Raising a lower bound a few operators at a time: 6 electrons in 5 orbitals of carbamic acid with its C–O4 bond stretched to 3.35 Å, in a state of higher spin

Carbamic acid (CH₃NO₂, SMILES NC(=O)O, with its heavy atoms numbered from the left), with its C–O4 bond stretched from 1.35 to 3.35 Å. Bond lengths in Å: N–C 1.35; C–O3 1.20. We keep 6 electrons in 5 localized RHF/6-31G orbitals, and freeze the other 26. Filled in the mean field: 1 = π(C–O3), 2 = σ(C–O4), 3 = p(O4). Empty: 4 = σ*(O3–C–O4), 5 = π*(N–C–O3).

Let a_p and b_p remove an up and a down electron from orbital p, and E_pq = a_p†a_q + b_p†b_q. Then H = Σ h_pq E_pq + ½ Σ (pq|rs) (E_pq E_rs − δ_qr E_ps) is defined by these rounded integrals, with h_pq = h_qp and (pq|rs) = (qp|rs) = (rs|pq). Any others are set to zero. That can drop small repulsion integrals, apart from their mean field, which we add to h. With that and the rounding, this H is only a model of the active space. Energies are in millihartree.
h11 = −1960, h22 = −2177, h33 = −2421, h44 = −1927, h55 = −1459, h13 = −1, h15 = −49, h24 = −287, h35 = −7
(11|11) = 650, (11|22) = 209, (11|33) = 132, (11|44) = 402, (11|55) = 474, (22|22) = 466, (22|33) = 506, (22|44) = 359, (22|55) = 251, (33|33) = 766, (33|44) = 304, (33|55) = 147, (44|44) = 448, (44|55) = 410, (55|55) = 532
(12|12) = 3, (14|14) = 13, (15|15) = 122, (23|23) = 25, (24|24) = 172, (25|25) = 11, (34|34) = 10, (45|45) = 23
(11|15) = 124, (11|24) = −118, (11|35) = −2, (22|15) = −29, (22|24) = 105, (22|35) = 3, (33|15) = −11, (33|24) = 215, (33|35) = 6, (44|15) = −3, (44|24) = −60, (55|15) = −34, (55|24) = −140, (55|35) = −2
(12|14) = −5, (12|25) = −4, (12|45) = 5, (14|25) = 5, (14|45) = −4, (15|24) = 14, (23|34) = 16, (24|35) = 3, (25|45) = −15

Here we take a higher spin than the mean field has, and keep the same orbitals and geometry.

E₀ is the lowest energy of this finite-basis H for 6 electrons with total spin 1. ⟨H⟩ is linear in the moments γ_pq = ⟨E_pq⟩ and Γ(pq|rs) = ⟨E_pq E_rs⟩ − δ_qr γ_ps, the spin-free one- and two-electron reduced density matrices (RDMs). As H is real, we can take the state to be real, with γ_pq = γ_qp and Γ(pq|rs) = Γ(rs|pq) = Γ(qp|sr). Minimizing ⟨H⟩ over all values of the moments that meet a chosen set of necessary conditions is a semidefinite program, and gives a lower bound (the variational 2-RDM method, or bootstrap).

Our operators are the excitations E_pq, the triplet excitations M_pq = √6 b_p†a_q, the singlet pairs S_pq = b_q a_p + b_p a_q, the triplet pairs T_pq = √6 a_q a_p, the hole pairs S† and T†, and c_p = √2 a_p and c†. The square roots only clear fractions. Averaging a state over all directions of its spin leaves γ and Γ unchanged, so we always do so, for trial states too. Then γ and Γ determine the averages of our operators' products. Normal ordering gives
⟨E_pq†E_rs⟩ = δ_pr γ_qs + Γ(qp|rs)
⟨M_pq†M_rs⟩ = 3δ_pr γ_qs − Γ(qp|rs) − 2Γ(qs|rp)
⟨S_pq†S_rs⟩ = Γ(pr|qs) + Γ(ps|qr)
⟨T_pq†T_rs⟩ = Γ(pr|qs) − Γ(ps|qr)
⟨c_p†c_q⟩ = γ_pq
For holes, replace γ_pq by 2δ_pq − γ_pq, and add 2δ_pq w_rs + 2δ_rs w_pq − δ_ps w_rq − δ_rq w_ps to each Γ(pq|rs), where w = δ − γ.

The N-representability conditions that we impose are:
- Sum rules, two for the number of electrons and one for the total spin: Σ γ_pp = 6, Σ_r Γ(pq|rr) = 5γ_pq and Σ Γ(pq|qp) = −10.
- Box bounds: 0 ≤ γ_pp ≤ 2, 0 ≤ Γ(pp|qq) ≤ 4, and any other γ is within ±1 and Γ within ±2.
- ⟨A†A⟩ ≥ 0 for each single operator A above.
- The square O†O has ⟨O†O⟩ ≥ 0 for every real combination O of the operators in a chosen basis, so that their moment matrix ⟨A†B⟩ is positive semidefinite. It has a block for each type of operator, and the constant 1 counts as type E. Complete blocks give the P (S, T), Q (S†, T†) and G (E, M) conditions.

This H is small enough to diagonalize, so we do that first. To make a trial state, we take the main kets of the exact lowest state, and optimize and round their amplitudes. This trial state, which we don't normalize, gives an upper bound. In its kets, pq creates the singlet pair a_p†b_q† + a_q†b_p†, pp creates a_p†b_p†, and a lone p creates a_p†.
ψ = 100|11 33 2 4⟩ − 14|33 55 2 4⟩ − 9|15 33 2 4⟩ + 2|33 45 1 2⟩
Its energy is U ≈ −7964.864, and its correlation energy, counted from its first ket, is 21. The orbitals hold 1.95, 1.00, 2.00, 1.00 and 0.05 electrons. By the gap we mean U minus the lower bound, and by a gain or loss a rise or fall of the lower bound. We also solve with complete blocks beforehand, and use that bound and E₀ to judge our progress and decide when to stop.

We start with an empty basis. The bound is then −13007.

At each step we look for single operators or small groups that would rule out the current minimizer, and shortlist them, mainly by cheap estimates that use ψ. We try each candidate by solving again, and keep the one that raises the bound most per operator. Those that we show or work through are picked afterwards: the winner, and a sample that favours large gains and violations. Choices are made before rounding, and ties or very near ties are broken arbitrarily. Gains, losses and computed bounds follow from the rounded gaps, so a very small gain or loss shows as zero. Moments, matrix entries, weights and other diagnostics are each rounded from unrounded values, so they can disagree in the last digits, or show as zero when small. Numbers are computed in floating point unless they are called proved. Proved bounds are rounded outwards, and the windows between them come from the printed numbers, as do percentages. By the minimizer we mean the optimal moments, taken near their analytic centre if they aren't unique.

In tables, O combines the new operators, and perhaps some already in the basis, so that its square has a negative average at the minimizer.

Steps 1 to 6, showing only what we keep:
step | gap | add | O | ⟨O†O⟩ | in ψ | gain
1 | 5042 | E24, E42, E55 | E24 + E42 − E55 | −12 | 0.1 | 1111
2 | 3931 | E33 | E24 + 0.8 E42 + 0.7 E33 | −2.0 | 2.0 | 434
3 | 3497 | E11 | E24 − 0.8 E11 + 0.7 E33 | −4.5 | 0.08 | 864
4 | 2633 | E15 | E15 + 0.7 E24 − 0.7 E55 | −5.4 | 0.08 | 566
5 | 2067 | E22 | E15 − 0.9 E22 + 0.6 E11 | −4.6 | 0.06 | 531
6 | 1536 | 1 | E24 + 0.7 E42 + 0.6 E33 − 1.2 | −1.4 | <0.01 | 601

The dual solution is a certificate: it writes ⟨H⟩ as the bound plus nonnegative terms, such as weighted squares. A term's slack is its value in ψ, so the slacks add up to the gap and show where the bound, or ψ, falls short. In a tight certificate, an operator's square can therefore have a large weight only if the operator nearly annihilates ψ. A certificate's split into squares isn't unique, so squares that we quote in different places can come from different splits.

Step 7. The gap is 935. We try 22 candidates, and show 7.
(a) The minimizer has Γ(15|15) = −2 (−0.27 in ψ; coefficient 122 in ⟨H⟩, counting every term with this moment), γ11 = 1.84, γ55 = 0.16 and Γ(15|51) = 0.08. For O = E15 + 0.7 E51,
⟨O†O⟩ = [γ55 + Γ(15|51)] + 0.49[γ11 + Γ(15|51)] + 1.4Γ(15|15) = 0.24 + 0.94 − 2.80 = −1.62, against 0.64 in ψ.
Adding E51 would constrain Γ(15|15), whose box-bound term has slack 211. It gains 202.
(b) The minimizer has Γ(25|45) = 2 (0.00 in ψ; coefficient −30 in ⟨H⟩), Γ(12|14) = 2 (0.00 in ψ; coefficient −10 in ⟨H⟩), Γ(11|11) = 1.78, Γ(22|44) = 0.87, Γ(24|42) = −0.83 and Γ(55|55) = 0.06. For O = S24 − S55 − 0.8 S11,
⟨O†O⟩ = [Γ(22|44) + Γ(24|42)] + 2Γ(55|55) + 1.28Γ(11|11) − 4Γ(25|45) − 3.2Γ(12|14) + 3.2Γ(15|15) = 0.04 + 0.12 + 2.28 − 8.00 − 6.40 − 6.40 = −18.36, against 1.7 in ψ.
Adding S11, S24 and S55 would constrain Γ(15|15), Γ(25|45) and Γ(12|14), whose box-bound terms have slack 211 + 60 + 20 = 291. They gain 219.
Gains from other candidates: E13 → 1; E35 → 82; E53 → 66; M15 and M51 → 145; S11 and S55 → 145.
We keep E51, which moves an electron from π(C–O3) to π*(N–C–O3). The new certificate has E51 in the square of E15 + 0.49 E11 + 0.32 E51 − 0.61 + …, with weight 194, and its cross terms with E51 supply all of the coefficient 122 of Γ(15|15) in ⟨H⟩.

Step 8. The gap is 733. We try 22 candidates, and show 11.
Terms with most slack, taking at most one from each block: 32(2 + Γ(23|34)) has 64; 32(2 + Γ(23|43)) has 64; 30(2 − Γ(25|45)) has 60.
(a) The minimizer has Γ(24|53) = −2 (0.00 in ψ; coefficient 6 in ⟨H⟩), γ44 = 0.88, γ55 = 0.13, Γ(24|42) = −0.85 and Γ(35|53) = −0.13. For O = E24 + E35,
⟨O†O⟩ = [γ44 + Γ(24|42)] + [γ55 + Γ(35|53)] + 2Γ(24|53) = 0.03 + 0.00 − 4.00 = −3.97, against less than 0.01 in ψ.
Adding E35 would constrain Γ(33|35), Γ(11|35), Γ(35|55), Γ(24|35) and 2 more, whose box-bound terms have slack 18 + 14 + 14 + 12 + 18 = 76. It gains 81.
(b) The minimizer has Γ(25|45) = 2 (0.00 in ψ; coefficient −30 in ⟨H⟩), Γ(22|44) = 0.88 and Γ(55|55) = 0. For O = S24 − S55,
⟨O†O⟩ = [Γ(22|44) + Γ(24|42)] + 2Γ(55|55) − 4Γ(25|45) = 0.03 + 0.00 − 8.00 = −7.97, against 0.08 in ψ.
Adding S24 and S55 would constrain Γ(25|45), whose box-bound term has slack 60. They gain 60.
(c) The minimizer has Γ(23|43) = −2 (0.00 in ψ; coefficient 32 in ⟨H⟩), γ22 = 1.12, γ33 = 2 and Γ(33|33) = 2. For O = S24† + S33†,
⟨O†O⟩ = [2 − γ22 − γ44 + Γ(22|44) + Γ(24|42)] + [4 − 4γ33 + 2Γ(33|33)] + 4Γ(23|43) = 0.03 + 0.00 − 8.00 = −7.97, against less than 0.01 in ψ.
Adding S24† and S33† would constrain Γ(23|43), whose box-bound term has slack 64. They gain 64.
Gains from other candidates: E13 → 1; E25, E45 and E54 → 162; E53 → 66; M14 and M45 → 15; M32 and M34 → 30; M33 and M35 → 27; S22† and S33† → 50; S23† and S34† → 58.
We keep E35, which moves an electron from π*(N–C–O3) to p(O4). Since E35 puts an electron into the nearly full p(O4), it nearly annihilates ψ, and its square averages to about 0 there. The new certificate has E35 in the square of E35 + 0.12 E33 + 0.06 E22 − 0.26 + …, with weight 51, and its cross terms with E35 supply all of the coefficient 12 of Γ(33|35) in ⟨H⟩.

Step 9. The gap is 652. We try 22 candidates, and show 10.
(a) The minimizer has Γ(23|34) = −2 (0.00 in ψ; coefficient 32 in ⟨H⟩). For A = M32 and B = M34,
⟨A†A⟩ = 3γ22 − 2Γ(22|33) − Γ(23|32) = 0.00
⟨A†B⟩ = 3γ24 − Γ(23|34) − 2Γ(24|33) = 1.82, ⟨B†B⟩ = 3γ44 − 2Γ(33|44) − Γ(34|43) = 0.00
So O = A − B has ⟨O†O⟩ = −3.6, against 0 in ψ.
Adding M32 and M34 would constrain Γ(23|34), whose box-bound term has slack 64. They gain 31.
(b) The minimizer has Γ(13|55) = 1 (0.00 in ψ; coefficient 0 in ⟨H⟩), γ33 = 2.00, γ55 = 0.13, Γ(13|31) = −1.87 and Γ(55|55) = 0. For O = E13 − E55,
⟨O†O⟩ = [γ33 + Γ(13|31)] + [γ55 + Γ(55|55)] − 2Γ(13|55) = 0.13 + 0.13 − 2.00 = −1.74, against 0.14 in ψ.
Adding E13 would constrain γ13, whose box-bound term has slack 2. It gains 2.
(c) The minimizer has Γ(14|54) = 2 (0.00 in ψ; coefficient −8 in ⟨H⟩) and Γ(25|45) = 2 (0.00 in ψ; coefficient −30 in ⟨H⟩). For A = S15, B = S24, C = S44 and D = S55,
⟨A†A⟩ = Γ(11|55) + Γ(15|51) = 0.27
⟨A†B⟩ = Γ(12|54) + Γ(14|52) = −4, ⟨B†B⟩ = Γ(22|44) + Γ(24|42) = 0.04
⟨A†C⟩ = 2Γ(14|54) = 4, ⟨B†C⟩ = 2Γ(24|44) = 0.27, ⟨C†C⟩ = 2Γ(44|44) = 0
⟨A†D⟩ = 2Γ(15|55) = 0.13, ⟨B†D⟩ = 2Γ(25|45) = 4, ⟨C†D⟩ = 2Γ(45|45) = −4, ⟨D†D⟩ = 2Γ(55|55) = 0
So O = A + B − C − D has ⟨O†O⟩ = −32, against less than 0.1 in ψ.
Adding S15, S24, S44 and S55 would constrain Γ(25|45), Γ(45|45), Γ(12|54), Γ(14|52) and Γ(14|54), whose box-bound terms have slack 60 + 46 + 20 + 20 + 16 = 162. They gain 173.
Gains from other candidates: E25 and E45 → 60; M12 and M45 → 29; M14, M25 and M45 → 98; M14 and M45 → 16; S24, S44 and S55 → 118; S24 and S55 → 60; S22†, S24† and S33† → 121.
We keep S15, S24, S44 and S55. Since S55 takes an electron from the nearly empty π*(N–C–O3), it nearly annihilates ψ, and its square averages to only 0.076 there. The new certificate has S55 in the square of S24 − 0.77 S44 − 0.58 S55 + 0.5 S15, with weight 13, and its cross terms with S55 supply all of the coefficient −30 of Γ(25|45) in ⟨H⟩.

Step 10. The gap is 479. We try 24 candidates, and show 8.
Slack in each block or other part of the certificate, leaving out any that rounds to zero: box bounds 441, single operators 11, E 27.
Terms with most slack: 32(2 + Γ(23|34)) has 64; 32(2 + Γ(23|43)) has 64; 30(2 − Γ(25|54)) has 60.
(a) The minimizer has Γ(25|25) = −2 (0.00 in ψ; coefficient 11 in ⟨H⟩), Γ(22|22) = 0.34 and Γ(55|55) = 0.03. For O = S55 + 0.9 S22,
⟨O†O⟩ = 2Γ(55|55) + 1.62Γ(22|22) + 3.6Γ(25|25) = 0.06 + 0.55 − 7.20 = −6.59, against 0.08 in ψ.
Adding S22 would constrain Γ(25|25) and Γ(12|52), whose box-bound terms have slack 22 + 16 = 38. It gains 42.
(b) The minimizer has Γ(14|14) = −2 (0.00 in ψ; coefficient 13 in ⟨H⟩), Γ(34|34) = −2 (0.00 in ψ; coefficient 10 in ⟨H⟩), Γ(12|12) = −2 (0.00 in ψ; coefficient 3 in ⟨H⟩), Γ(11|11) = 1.72, Γ(13|13) = 0, Γ(23|23) = −2, Γ(24|24) = −0.11, Γ(33|33) = 1.76 and Γ(44|44) = 0.09. For O = S44 + 0.9 S22 + 0.8 S11 + 0.8 S33,
⟨O†O⟩ = 2Γ(44|44) + 1.62Γ(22|22) + 1.28Γ(11|11) + 1.28Γ(33|33) + 3.6Γ(24|24) + 3.2Γ(14|14) + 3.2Γ(34|34) + 2.88Γ(12|12) + 2.88Γ(23|23) + 2.56Γ(13|13) = 5.19 (diagonal) − 24.72 (cross terms) = −19.53, against 5.0 in ψ.
Adding S11, S22 and S33 would constrain Γ(23|43), Γ(23|23), Γ(14|14), Γ(25|25) and 4 more, whose box-bound terms have slack 64 + 50 + 26 + 22 + 62 = 224. They gain 196, and separately they gain 54, 42 and 63.
Gains from other candidates: E13 → 2; M25 and M45 → 55; M32 and M43 → 47; S11 → 54; S35 → 0; S23† and S34† → 61.
We keep S11, S22 and S33. The new certificate has S33 in the square of S24 + 0.98 S33 + 0.78 S22 + 0.31 S44, with weight 8.2, and its cross terms with S33 supply all of the coefficient 32 of Γ(23|43) in ⟨H⟩.

Step 11. The gap is 282.5. We try 22 candidates, and show 9.
Slack by part: box bounds 217, single operators 9, E 21, S 36.
Terms with most slack: 32(2 + Γ(23|34)) has 64; 30(2 − Γ(25|54)) has 60.
The off-diagonal moments that lower the minimizer's energy most, relative to ψ, are γ24 = 0.29 (0.00 in ψ; coefficient −574 in ⟨H⟩), Γ(11|24) = 0.51 (0.00 in ψ; coefficient −236 in ⟨H⟩) and Γ(23|34) = −2 (0.00 in ψ; coefficient 32 in ⟨H⟩).
add | O | ⟨O†O⟩ | in ψ | gain
E31 | E31 − 0.5 E33 | −1.0 | 1.0 | 0.9
M11, M24, M42 | M11 + 0.7 M24 + 0.6 M42 | −10 | 1.7 | 19.6
M11, M24, M42, M55 | M11 + M24 + M55 + 0.9 M42 | −31 | 3.6 | 85.9
M11, M24, M55 | M24 + 0.8 M11 + 0.8 M55 | −13 | 2.0 | 84.8
M25, M45 | M25 + M45 | −4.2 | 0.16 | 61.3
S12, S14, S25, S45 | S25 − S45 − 0.9 S12 + 0.9 S14 | −21 | 1.8 | 148.5
S14, S25, S45 | S25 − S45 + 0.8 S14 | −10 | 0.7 | 97.7
S25, S45 | S25 − S45 | −4.3 | 0.05 | 64.3
S23†, S34† | S23† + S34† | −4.0 | 0 | 62.6
We keep S12, S14, S25 and S45.

Step 12. The gap is 134.0. We try 23 candidates, and show 9.
add | O | ⟨O†O⟩ | in ψ | gain
E13 | E13 − 0.9 E55 | −1.5 | 0.12 | 2.0
E23, E32, E34 | E32 + E34 + 0.5 E23 | −4.4 | 0.25 | 82.6
E32, E34 | E34 + 0.9 E32 | −3.0 | 0 | 53.1
M13, M31 | M13 + 0.9 M31 | −6.4 | 0.15 | 0.6
M24, M33 | M33 − 0.9 M24 | −4.6 | 1.6 | 39.4
S13 | S33 − 0.9 S13 + 0.8 S22 | −1.5 | 5.6 | 0.0
S23 | S12 − 0.8 S14 − 0.7 S23 | −0.78 | 2.1 | 0.0
S35 | S35 − 0.9 S15 | −1.6 | 0.07 | 0.1
S23†, S34† | S23† + S34† | −4.0 | 0 | 62.9
We keep S23† and S34†. The new certificate has S23† in the square of S23† + 0.39 S34†, with weight 41, and its cross terms with S23† supply all of the coefficient 32 of Γ(23|34) in ⟨H⟩.

If a square averages to −v at the minimizer, forcing it up to zero should raise the bound by about kv²/2, where k is its stiffness. A new operator often gains more than that, since it allows other squares too. One extra solve gives the stiffness of every square: 1/k = gᵀ(∇²Φ)⁻¹g, where g is the gradient of that average with respect to the independent moments, and Φ = −μ Σ log det is the interior-point solver's barrier, summed over the blocks and scalar inequalities, at the central path's point with μ = gap/200. These estimates can be a poor guide, so we leave them out at steps where box bounds account for much of the gap, and out of a step's table, or its set of worked examples, if that has an estimate far above the gap.

Step 13. The gap is 71.1. We try 22 candidates, and show 9.
Slack by part: box bounds 2, single operators 7, E 19, S 43.
(a) The minimizer has Γ(13|33) = 1 (0.00 in ψ; coefficient 0 in ⟨H⟩), Γ(13|13) = 1.35 (0.00 in ψ; coefficient 0 in ⟨H⟩), γ11 = 1.86, γ13 = 1, γ33 = 1.71, Γ(11|33) = 3.20, Γ(13|31) = −1.63 and Γ(33|33) = 1.42. For O = M13 + 0.8 M31 + 0.6 M33,
⟨O†O⟩ = [3γ33 − 2Γ(11|33) − Γ(13|31)] + 0.64[3γ11 − 2Γ(11|33) − Γ(13|31)] + 0.36[3γ33 − 3Γ(33|33)] − 4.8Γ(13|13) − 3.6Γ(13|33) + 0.96[3γ13 − 3Γ(13|33)] = 0.36 + 0.52 + 0.31 − 6.48 − 3.60 + 0.00 = −8.89, against 0.15 in ψ.
Adding M13, M31 and M33 would give the enlarged matrix the lowest eigenvalue −4.4, whose eigenvector's square has stiffness 0.030, which suggests a gain of 0.3. They gain 1.5.
(b) The minimizer has γ24 = 0.23 (0.00 in ψ; coefficient −574 in ⟨H⟩) and Γ(12|41) = 0.60 (0.00 in ψ; coefficient −10 in ⟨H⟩). For A = T14† and B = T12†,
⟨A†A⟩ = 6 − 3γ11 − 3γ44 + Γ(11|44) − Γ(14|41) = 0.15
⟨A†B⟩ = −3γ24 + Γ(11|24) − Γ(12|41) = −0.89, ⟨B†B⟩ = 6 − 3γ11 − 3γ22 + Γ(11|22) − Γ(12|21) = 0.28
So O = A + 0.9B has ⟨O†O⟩ = −1.2, against 0.13 in ψ.
Adding T12† and T14† would give eigenvalue −0.68 and stiffness 59, so we expect 14. They gain 5.1.
(c) For O = M13 + 0.9 M31,
⟨O†O⟩ = [3γ33 − 2Γ(11|33) − Γ(13|31)] + 0.81[3γ11 − 2Γ(11|33) − Γ(13|31)] − 5.4Γ(13|13) = 0.36 + 0.66 − 7.29 = −6.27, against 0.15 in ψ.
Adding M13 and M31 would give eigenvalue −3.5 and stiffness 0.15, so we expect 0.9. They gain 0.4. The new minimizer satisfies this square mainly by moving Γ(13|13) from 1.35 to 0.18.
Gains from other candidates: E13 → 1.8; M11 and M42 → 1.9; M23 and M32 → 6.4; S13 → 0.0; S22† and S33† → 17.5; c1† and c3† → 1.6.
We keep S22† and S33†.

Step 14. The gap is 53.6. We try 23 candidates, and show 12.
Terms with most slack: the square of E11 + 0.87 E15 − 0.78 E33 − 0.63 E22 + … with weight 120 has 13; the square of S45 − 0.95 S14 − 0.93 S25 + 0.83 S12 with weight 6.3 has 11.
(a) The minimizer has γ13 = 1 (0.00 in ψ; coefficient −2 in ⟨H⟩), γ11 = 1.87 and γ33 = 1.85. For O = c1† + c3†,
⟨O†O⟩ = [2 − γ11] + [2 − γ33] − 2γ13 = 0.13 + 0.15 − 2.00 = −1.72, against 0.05 in ψ.
Adding c1† and c3† would give eigenvalue −0.86 and stiffness 9.3, so we expect 3.4. They gain 1.7.
(b) The minimizer has Γ(13|13) = 1.55 (0.00 in ψ; coefficient 0 in ⟨H⟩), Γ(11|33) = 3.51 and Γ(13|31) = −1.79. For O = M13 + M31,
⟨O†O⟩ = [3γ33 − 2Γ(11|33) − Γ(13|31)] + [3γ11 − 2Γ(11|33) − Γ(13|31)] − 6Γ(13|13) = 0.32 + 0.38 − 9.30 = −8.60, against 0.15 in ψ.
Adding M13 and M31 would give eigenvalue −4.3 and stiffness 0.20, so we expect 1.8. They gain 0.8. The new minimizer satisfies this square mainly by moving Γ(13|13) from 1.55 to 0.12.
(c) The minimizer has Γ(23|43) = −0.41 (0.00 in ψ; coefficient 32 in ⟨H⟩) and Γ(33|33) = 1.69 (2.00 in ψ). For A = S24† and B = S33†,
⟨A†A⟩ = 2 − γ22 − γ44 + Γ(22|44) + Γ(24|42) = 0.07
⟨A†B⟩ = 2Γ(23|43) = −0.82, ⟨B†B⟩ = 4 − 4γ33 + 2Γ(33|33) = 0
So O = A + B has ⟨O†O⟩ = −1.6, against less than 0.01 in ψ.
Adding S24† would give eigenvalue −0.80 and stiffness 160, so we expect 51. It gains 18.4.
Gains from other candidates: E31 → 1.4; E53 → 1.4; M11, M13 and M31 → 2.3; M11 and M24 → 3.2; M12 and M14 → 2.7; M15 and M51 → 6.2; S11† → 0.9; S44† → 9.9; T12† and T14† → 6.0.
We keep S24†, which puts a singlet pair into σ(C–O4) and σ*(O3–C–O4).

Step 15. The gap is 35.2. We try 22 candidates, and show 9.
(a) The minimizer has Γ(15|15) = −0.42 (−0.27 in ψ; coefficient 122 in ⟨H⟩), Γ(11|55) = 0.08 (0.01 in ψ), Γ(15|51) = 0.08 (0.01 in ψ; coefficient 122 in ⟨H⟩), γ11 = 1.89 and γ55 = 0.10. For O = M15 − 0.2 M51,
⟨O†O⟩ = [3γ55 − 2Γ(11|55) − Γ(15|51)] + 0.04[3γ11 − 2Γ(11|55) − Γ(15|51)] + 1.2Γ(15|15) = 0.06 + 0.22 − 0.50 = −0.22, against 0.022 in ψ.
Adding M15 and M51 would give eigenvalue −0.21 and stiffness 240, so we expect 5.3. They gain 6.5.
(b) The minimizer has Γ(12|41) = 0.79 (0.00 in ψ; coefficient −10 in ⟨H⟩) and γ24 = 0.10 (0.00 in ψ; coefficient −574 in ⟨H⟩). For A = T12† and B = T14†,
⟨A†A⟩ = 6 − 3γ11 − 3γ22 + Γ(11|22) − Γ(12|21) = 0.22
⟨A†B⟩ = −3γ24 + Γ(11|24) − Γ(12|41) = −0.93, ⟨B†B⟩ = 6 − 3γ11 − 3γ44 + Γ(11|44) − Γ(14|41) = 0.17
So O = A + B has ⟨O†O⟩ = −1.5, against 0.15 in ψ.
Adding T12† and T14† would give eigenvalue −0.74 and stiffness 78, so we expect 21. They gain 5.0.
(c) The minimizer has Γ(34|34) = −0.24 (0.00 in ψ; coefficient 10 in ⟨H⟩), Γ(33|33) = 1.80 (2.00 in ψ), γ33 = 1.90, γ44 = 0.98 and Γ(44|44) = 0.07. For O = S33† + 0.8 S44†,
⟨O†O⟩ = [4 − 4γ33 + 2Γ(33|33)] + 0.64[4 − 4γ44 + 2Γ(44|44)] + 3.2Γ(34|34) = 0.00 + 0.14 − 0.77 = −0.63, against 0 in ψ.
Adding S44† would give eigenvalue −0.40 and stiffness 19, so we expect 1.5. It gains 2.7.
Gains from other candidates: M13 and M31 → 0.9; S23 → 0.0; S11† → 1.3; S15† → 0.6; S55† → 0.9; c1† and c3† → 1.8.
We keep M15 and M51. To see why M15 and M51 go together, note that M15|33 55 2 4⟩ = −M51|11 33 2 4⟩. These kets have amplitudes −14 and 100 in ψ, so they cancel in M15 − 0.14 M51. Its square averages to 0.0012 in ψ, against 0.12 for M15 alone. The new certificate has M51 in the square of M15 − 0.18 M51, with weight 60, and its cross terms with M51 supply 64 of the coefficient 122 of Γ(15|15) in ⟨H⟩.

Step 16. The gap is 28.74. We try 31 candidates, and show 7.
Terms with most slack: the square of S45 − 0.98 S14 − 0.87 S25 + 0.8 S12 with weight 6.4 has 11; the square of E11 − 0.86 E33 + 0.68 E15 + 0.62 E55 + … with weight 132 has 5.
add | lowest eigenvector of the enlarged matrix | eigenvalue −v | eigenvector's square in ψ | k | kv²/2 | gain
M12, M14 | 0.7 M12 + 0.7 M14 | −0.46 | 0.073 | 58 | 6.1 | 2.92
M35 | 0.7 M15 + 0.7 M35 − 0.1 M51 | −1.9 | <0.01 | 0.044 | 0.08 | 0.00
M55 | 0.9 M55 + 0.5 M15 + … | −0.081 | 0.0017 | 330 | 1.1 | 2.04
S34 | 0.7 S14 − 0.5 S34 − 0.4 S12 + 0.2 S45 + … | −0.50 | 0.93 | 0.059 | 0.01 | 0.00
S11† | 0.7 S11† − 0.7 S33† − 0.2 S22† + 0.05 S24† | −2.5 | 0.04 | 0.37 | 1.2 | 1.71
S44† | 0.8 S33† + 0.6 S44† + 0.2 S22† + 0.1 S24† | −0.37 | <0.001 | 20 | 1.4 | 3.30
c1†, c3† | 0.7 c3† + 0.7 c1† | −0.87 | 0.025 | 19 | 7.2 | 1.74
We keep S44†, which puts a singlet pair into σ*(O3–C–O4). The new certificate has S44† in the square of S24† + 0.93 S22† + 0.36 S33† + 0.27 S44†, with weight 26, and its cross terms with S44† supply all of the coefficient 10 of Γ(34|34) in ⟨H⟩.

Steps 17 to 26, showing only what we keep:
step | gap | add | O | ⟨O†O⟩ | in ψ | gain
17 | 25.44 | T12†, T14† | T14† + 0.9 T12† | −1.4 | 0.13 | 5.53
18 | 19.91 | M55 | M55 + 0.6 M15 | −0.12 | 0.002 | 2.40
19 | 17.51 | E13 | E13 − E55 | −1.8 | 0.14 | 1.38
20 | 16.13 | S11† | S11† + 0.8 S44† | −1.2 | 0.08 | 1.21
21 | 14.92 | S55† | S11† + 0.2 S55† | −0.094 | 0.014 | 1.88
22 | 13.04 | S15† | S15† + 0.9 S24† + 0.7 S11† + 0.4 S44† | −0.10 | 0.002 | 0.65
23 | 12.39 | M24 | M15 − 0.2 M24 − 0.2 M51 | −0.035 | 0.10 | 0.53
24 | 11.86 | E31 | E31 − 0.7 E33 + 0.5 E11 | −0.64 | 0.20 | 0.52
25 | 11.34 | E12, E14, E52 | E12 − 0.6 E14 − 0.3 E52 | −0.30 | 0.079 | 1.33
26 | 10.01 | T23†, T34† | T23† − 0.5 T34† | −0.091 | 0 | 4.51

With 43 operators added, the bound is −7970.36 and the gap is 5.50. We stop here to keep the program small.

To judge what completing one block would gain, we can add up kv²/2 over the negative eigenvectors that it would have at the last minimizer:
block | lowest eigenvalue | Σ kv²/2 | gain
E | −0.053 | 0.04 | 1.26
M | −0.091 | 0.03 | 1.70
S | −0.025 | <0.01 | 0.04
S† | −0.062 | 0.23 | 1.20
T | −0.010 | 0.03 | 0.05
T† | −0.014 | 0.01 | 0.03
Completing every block, which gives all of P, Q and G, would leave a gap of 3.14. Adding the T1 and T2 conditions as well, ⟨O†O + OO†⟩ ≥ 0 for every cubic O, would leave 0.421.

The sum-of-squares certificate for the conditions that we chose, rounded to rational numbers and verified in exact arithmetic, proves E₀ ≥ −7970.37. These are some of its main squares:
weight | operator | slack
203 | E15 + 0.36 E11 + 0.16 E51 − 0.3 + … | 0.4
88 | E24 + 0.9 E33 + 0.47 E42 − 1.46 + … | 0.05
66 | E55 + 0.87 E11 + 0.3 E33 − 2.42 + … | 0.1
41 | M15 + 0.59 M55 − 0.1 M51 − 0.03 M24 | 0.1
37 | S11† + 0.52 S15† + 0.11 S55† + 0.07 S44† + … | 0.02
29 | S55 − 0.24 S24 + 0.18 S44 + 0.15 S11 + … | 0.03
The sum E11 + E55 counts the electrons in π(C–O3) and π*(N–C–O3) together, and that number fluctuates much less than its parts: its variance is 0 in ψ, against 0.086 for E55 alone.

With the trial state, we have proved −7970.37 ≤ E₀ ≤ −7964.86, a window of 5.51, or 26% of ψ's correlation energy. Our earlier diagonalization gave E₀ ≈ −7965.27, so the lower bound is off by 5.10 and the upper by 0.41.